Whole electrons as constraints: Ga₂⁺ as its bond stretches, (5e, 8o)

The bond length is set to r = 2.81, 5.6, 7 and 9 Å. At each point H is the Coulomb Hamiltonian of 5 electrons in the 8 active orbitals of a ²Ag CASSCF/def2-SVP solution, with 28 inner orbitals (7 ag, 1 b₁g, 3 b₂g, 3 b₃g, 1 au, 7 b₁u, 3 b₂u, 3 b₃u) kept full. This finite model is defined by its integrals in double precision, and its lower bounds say nothing about the continuum.

The active orbitals are rotated to diagonalize their Löwdin population on one side of the bond, A (Ga1), assigned to A if that exceeds ½, and made natural within each side. At 9 Å, A has orbitals 1, 2, 3 and 4 of these (D2h labels; each is a mixture of the two symmetries shown):
1 (ag/b₁u): Ga1 4sσ
2 (ag/b₁u): Ga1 4pσ
3 (b₂g/b₃u): Ga1 4pπ
4 (b₃g/b₂u): Ga1 4pπ
5 (ag/b₁u): Ga2 4sσ
6 (ag/b₁u): Ga2 4pσ
7 (b₂g/b₃u): Ga2 4pπ
8 (b₃g/b₂u): Ga2 4pπ

E(r) is H's lowest doublet eigenvalue, in millihartree (mEh) from −3845.832 hartree, and the stretching energy is E(9 Å) − E(2.81 Å). Do the density-matrix lower bounds share out fractions of an electron, and what does it buy to forbid that?

Energy bounds are rounded outwards (lower ones down, upper ones up). The gaps and percentages that follow come from the printed numbers.

⟨H⟩ is linear in the one- and two-electron density matrices (the moments), so its minimum under conditions that every state obeys is a lower bound, here certified in interval arithmetic. The minimizing moments are called the optimum. With annihilators a, occupations n = a†a and their total N, ⟨B†B⟩ ≥ 0 for any linear combination B of monomials aa (D), a†a† (Q) or a†a (G). For aaa (T1) or a†aa (T2), the three-electron terms cancel in ⟨B†B + BB†⟩ ≥ 0. T2′ is ⟨B†B + CC†⟩ ≥ 0, where C is of type a†aa and B adds single annihilators to it. The moments are averaged over the doublet (Ψ's below, too), and obey the sum rules ⟨S²⟩ = 3/4 and ⟨X(N − 5)⟩ = 0 for X = 1 or a†a.

A count K, meaning a sum of occupations with integer coefficients, has integer eigenvalues, so ⟨(K − j)(K − j − 1)⟩ ≥ 0 for every whole j. This cut is linear in the moments. It says that if ⟨K⟩ has the fractional part f, then K's variance is at least f(1 − f), where G only asks for 0.

Full CI gives a numerically exact trial state Ψ, and a stretching energy of 36.708 mEh. Each lower bound below is followed by its gap to the trial energy, as a share of that. N_A counts the active electrons on A, and is listed by its mean and variance (rounded and uncertified). A ! marks a variance that no state could have.
r | E ≤ | N_A in Ψ | E ≥ by DQG | its N_A | E ≥ by DQG+T1+T2′ | its N_A
2.81 Å | 0.033 | 2.500, 0.325 | −14.73 (40%) | 2.500, 0.266 | −0.466 (1.4%) | 2.500, 0.321
5.6 Å | 18.911 | 2.500, 0.250 | 3.95 (41%) | 2.500, 0.129 ! | 15.53 (9.2%) | 2.500, 0.174 !
7 Å | 31.539 | 2.500, 0.250 | 8.4 (63%) | 2.500, 0.080 ! | 22.15 (26%) | 2.500, 0.119 !
9 Å | 36.741 | 2.500, 0.250 | 7.3 (80%) | 2.500, 0.064 ! | 22.16 (40%) | 2.500, 0.096 !
So at 9 Å, DQG and DQG+T1+T2′ share the charge between the sides as no state or mixture of states could.

At 9 Å, Ψ has the leading weights |21002000⟩ 0.459, |20002100⟩ 0.459, |01202000⟩ 0.0085, |01022000⟩ 0.0085 (digits are occupations), and the mean occupations 1.92, 0.51, 0.04, 0.04, 1.92, 0.51, 0.04, 0.04. The DQG optimum has 1.87, 0.51, 0.06, 0.06, 1.87, 0.51, 0.06, 0.06. A search over coefficients 0 and ±1 now adds, at first one at a time, cuts that are violated by over 0.001 (n with no arrow counts both spins). Each line describes the optimum under the cuts above it, only the first few are shown, and a sum marked ≈ was taken before rounding. From DQG, each line's cut is the best of up to six tried, except an opening one for N_A.

From DQG, where E ≥ 7.3:
K = N_A = n₁ + n₂ + n₃ + n₄ has the mean 1.867 + 0.505 + 0.064 + 0.064 ≈ 2.500 and, from its terms' variances and covariances, the variance 0.246 + 0.272 + 0.111 + 0.111 + 2(−0.095 − 0.094 − 0.094 − 0.032 − 0.032 + 0.009) ≈ 0.064, below 0.500×0.500 = 0.250 (in Ψ, 2.500 and 0.250). Imposing ⟨(K − 2)(K − 3)⟩ ≥ 0 gives E ≥ 30.22, with 78% of the gap closed.
K = n₁↑ + n₂↓ + n₅↑ + n₆↓ − n₁↓ − n₅↓ has the mean 0.496 and the variance 0.208, below 0.496×0.504 = 0.250 (in Ψ, 0.512 and 0.263). Imposing ⟨K(K − 1)⟩ ≥ 0 gives E ≥ 30.93, with 80% of the gap closed so far.
K = n₁↑ + n₂↓ + n₃↑ + n₄↑ + n₆↑ has the mean 1.502 and the variance 0.234, below 0.502×0.498 = 0.250 (in Ψ, 1.506 and 0.256). Imposing ⟨(K − 1)(K − 2)⟩ ≥ 0 gives E ≥ 31.23, with 81% of the gap closed so far.
K = n₁ + n₂↑ + n₃ + n₄ + n₆↑ has the mean 2.500 and the variance 0.235, below 0.500×0.500 = 0.250 (in Ψ, 2.500 and 0.262). Imposing ⟨(K − 2)(K − 3)⟩ ≥ 0 gives E ≥ 31.38, with 82% of the gap closed so far.

From DQG+T1+T2′, where E ≥ 22.16:
K = N_A = n₁ + n₂ + n₃ + n₄ has the mean 2.500 and the variance 0.096, below 0.500×0.500 = 0.250 (in Ψ, 2.500 and 0.250). Imposing ⟨(K − 2)(K − 3)⟩ ≥ 0 gives E ≥ 36.733, with 99.9% of the gap closed.

At 5.6 Å, the orbitals are 1 [Ga1 4sσ, ag/b₁u], 2 [Ga1 4pσ, ag/b₁u], 3 [Ga1 4pπ, b₂g/b₃u], 4 [Ga1 4pπ, b₃g/b₂u], 5 [Ga2 4sσ, ag/b₁u], 6 [Ga2 4pσ, ag/b₁u], 7 [Ga2 4pπ, b₂g/b₃u] and 8 [Ga2 4pπ, b₃g/b₂u], with the first 4 on A. Ψ has the leading weights |21002000⟩ 0.458, |20002100⟩ 0.458, |00202100⟩ 0.0086, |00022100⟩ 0.0086, and the mean occupations 1.92, 0.51, 0.04, 0.04, 1.92, 0.51, 0.04, 0.04. The DQG optimum has 1.89, 0.52, 0.05, 0.05, 1.89, 0.52, 0.05, 0.05.

From DQG, where E ≥ 3.95:
K = N_A = n₁ + n₂ + n₃ + n₄ has the mean 1.885 + 0.518 + 0.049 + 0.049 ≈ 2.500 and, from its terms' variances and covariances, the variance 0.214 + 0.271 + 0.093 + 0.093 + 2(−0.075 − 0.083 − 0.083 − 0.020 − 0.020 + 0.010) ≈ 0.129, below 0.500×0.500 = 0.250 (in Ψ, 2.500 and 0.250). Imposing ⟨(K − 2)(K − 3)⟩ ≥ 0 gives E ≥ 11.95, with 53% of the gap closed.
K = n₁↑ + n₂↓ + n₃↑ + n₄↑ + n₆↓ has the mean 1.505 and the variance 0.240, below 0.505×0.495 = 0.250 (in Ψ, 1.506 and 0.256). Imposing ⟨(K − 1)(K − 2)⟩ ≥ 0 gives E ≥ 11.98, with 54% of the gap closed so far.
K = n₅↓ + n₆↑ + n₇↓ + n₈↓ − n₁↓ − n₃↓ − n₄↓ has the mean 0.258 and the variance 0.180, below 0.258×0.742 = 0.191 (in Ψ, 0.256 and 0.197). Imposing ⟨K(K − 1)⟩ ≥ 0 gives E ≥ 12.09, with 54% of the gap closed so far.
K = n₂↑ + n₅↓ + n₆↑ + n₇↓ + n₈↓ has the mean 1.502 and the variance 0.239, below 0.502×0.498 = 0.250 (in Ψ, 1.506 and 0.256). Imposing ⟨(K − 1)(K − 2)⟩ ≥ 0 gives E ≥ 12.27, with 56% of the gap closed so far.
K = n₁↑ + n₂↓ − n₁↓ has the mean 0.2556 and the variance 0.1819, below 0.2556×0.7444 = 0.1903 (in Ψ, 0.2557 and 0.1928). Imposing ⟨K(K − 1)⟩ ≥ 0 gives E ≥ 12.40, with 56% of the gap closed so far.

From DQG+T1+T2′, where E ≥ 15.53:
K = N_A = n₁ + n₂ + n₃ + n₄ has the mean 2.500 and the variance 0.174, below 0.500×0.500 = 0.250 (in Ψ, 2.500 and 0.250). Imposing ⟨(K − 2)(K − 3)⟩ ≥ 0 gives E ≥ 18.883, with 99.2% of the gap closed.

The lower bounds after up to 45 such cuts each (at most 12 a round), with the share of each gap that the cut for N_A alone closes, and that all of them close (– if the search found none violated by over 0.001, or there was no gap):
r | DQG and cuts | N_A alone | all cuts | DQG+T1+T2′ and cuts | N_A alone | all cuts
2.81 Å | −14.73 (40%) | – | – | −0.466 (1.4%) | – | –
5.6 Å | 12.97 (16%) | 53% (E ≥ 11.95) | 60% | 18.883 (0.076%) | 99.2% (E ≥ 18.883) | 99.2%
7 Å | 26.23 (14%) | 71% (E ≥ 24.78) | 77% | 31.527 (0.033%) | 99.9% (E ≥ 31.527) | 99.9%
9 Å | 32.20 (12%) | 78% (E ≥ 30.22) | 85% | 36.733 (0.022%) | 99.9% (E ≥ 36.733) | 99.9%

At 9 Å, DQG with cuts (14 s, the whole search included) is tighter than DQG+T1+T2′ without (2.9 s). In this orbital space the stretching energy is at least 7.3 − 0.033 = 7.267 mEh by DQG, and at least 36.733 − 0.033 = 36.7 by DQG+T1+T2′ and cuts.